Hydrogen in a hard sphere with a magnetic field

In atomic units and without spin, H = ½(p + A)² − 1/r, with A = 5(−y, x, 0), in the continuum ball r < 1, with ψ = 0 at its wall. Enclose E, the lowest level with L_z = −1 and even parity in z. Levels are counted within that sector.

Bounds are rounded outwards (lower ones and floors down, upper ones up). Gaps come from the printed numbers.

Split off U = 12.5(x² + y²), which is at least 0 in the ball. The rest, including 5L_z, separates, and local energies bound its first levels:
level | orbital | at least
1 | 2p | 3.22
2 | 4f | 17.89
3 | 3p | 22.47

Try f = r(1 − r)Y(1, −1), where Y(ℓ, m) are normalized spherical harmonics with Condon–Shortley signs.
  (x² + y²)Y(1, −1) = r²[(4/5)Y(1, −1) − (2√14/35)Y(3, −1)], and ⟨r²⟩ = 5/12.
With ⟨½p²⟩ = 21/2 and ⟨1/r⟩ = 7/4, E ≤ 10.5 − 1.75 − 5 + 25/6 ≤ 7.92, and the variance is 51.89. Temple's bound E ≥ ⟨H⟩ − variance/(ρ − ⟨H⟩) needs a floor ρ under level 2 but above ⟨H⟩, and 17.89 is one.

To raise it, replace U by sU, so that every level rises with s. A floor ρ for one level then stays valid at larger s. There, each negative root of (H − ρ)v = μ(H − ρ)²v in a basis gives a floor ρ + 1/μ for one of the levels below (Lehmann). With 56 polynomials, and each s chosen beforehand from their Ritz values:
s | floor used | new floors, from level 1 | seconds, given the matrices
1 | 22.47 for level 3 | 6.62, 20.89 | 0.003
With ρ = 20.89 as the floor for level 2, the single function f gives E ≥ 7.917 − 51.89/12.97 ≥ 3.9. Four orthogonal functions, each normalized, do better:
function | row of H | row of H² | coefficient
r(1 − r)Y(1, −1) | 7.917, 5.229, −1.231, 0 | 114.561, 308.724, −46.917, −25.300 | 50
r(1 − r)(r − 5/8)Y(1, −1) | 5.229, 29.405, −0.953, −0.916 | 308.724, 1479.978, −76.146, −119.295 | −10
r³(1 − r)Y(3, −1) | −1.231, −0.953, 24.971, 12.853 | −46.917, −76.146, 1039.945, 2141.325 | 5
r³(1 − r)(r − 3/4)Y(3, −1) | 0, −0.916, 12.853, 63.875 | −25.300, −119.295, 2141.325, 8312.417 | −1
That mixture has ⟨H⟩ ≈ 17525.1/2626 ≈ 6.674, ⟨H²⟩ ≈ 122874.292/2626 ≈ 46.791 and variance 2.25, so 6.51 ≤ E ≤ 6.68.

Lehmann's lower bound is Temple's for the best mixture. Here it and Ritz's upper bound use polynomials in r, x, y and z that vanish at the wall, and Δ ≈ 14.3 is the distance to level 2.
degree | functions | Lehmann from 17.89 | Lehmann from 20.89 | Ritz | gap/Δ | seconds, given the matrices
2 | 1 | 2.7 | 3.9 | 8.0 | 0.29 | 0.004
3 | 2 | 6.46 | 6.52 | 6.72 | 0.014 | 0.005
4 | 4 | 6.47 | 6.52 | 6.66 | 0.0098 | 0.004
5 | 6 | 6.6174 | 6.6192 | 6.6221 | 2.0e-4 | 0.004
6 | 9 | 6.6196 | 6.6207 | 6.6218 | 7.7e-5 | 0.005
8 | 16 | 6.6215422 | 6.6215449 | 6.6215497 | 3.4e-7 | 0.005

The best function has ⟨x² + y²⟩ ≈ 0.254 (f has 0.333), and its largest weights are 0.99517 on Y(1, −1), 0.00482 on Y(3, −1) and 9.5e-6 on Y(5, −1) (uncertified).

Scaling the applied field:
factor | steps in s | level 2's floor before | after | lower | upper
0.1 | 0 | 22.39 | 22.39 | 7.7594 | 7.7595
0.3 | 0 | 21.39 | 21.39 | 7.0482 | 7.0483
0.7 | 1 | 19.39 | 20.92 | 6.4458 | 6.4459
1 | 1 | 17.89 | 20.89 | 6.6215 | 6.6216
1.3 | 1 | 16.39 | 20.57 | 7.2174 | 7.2175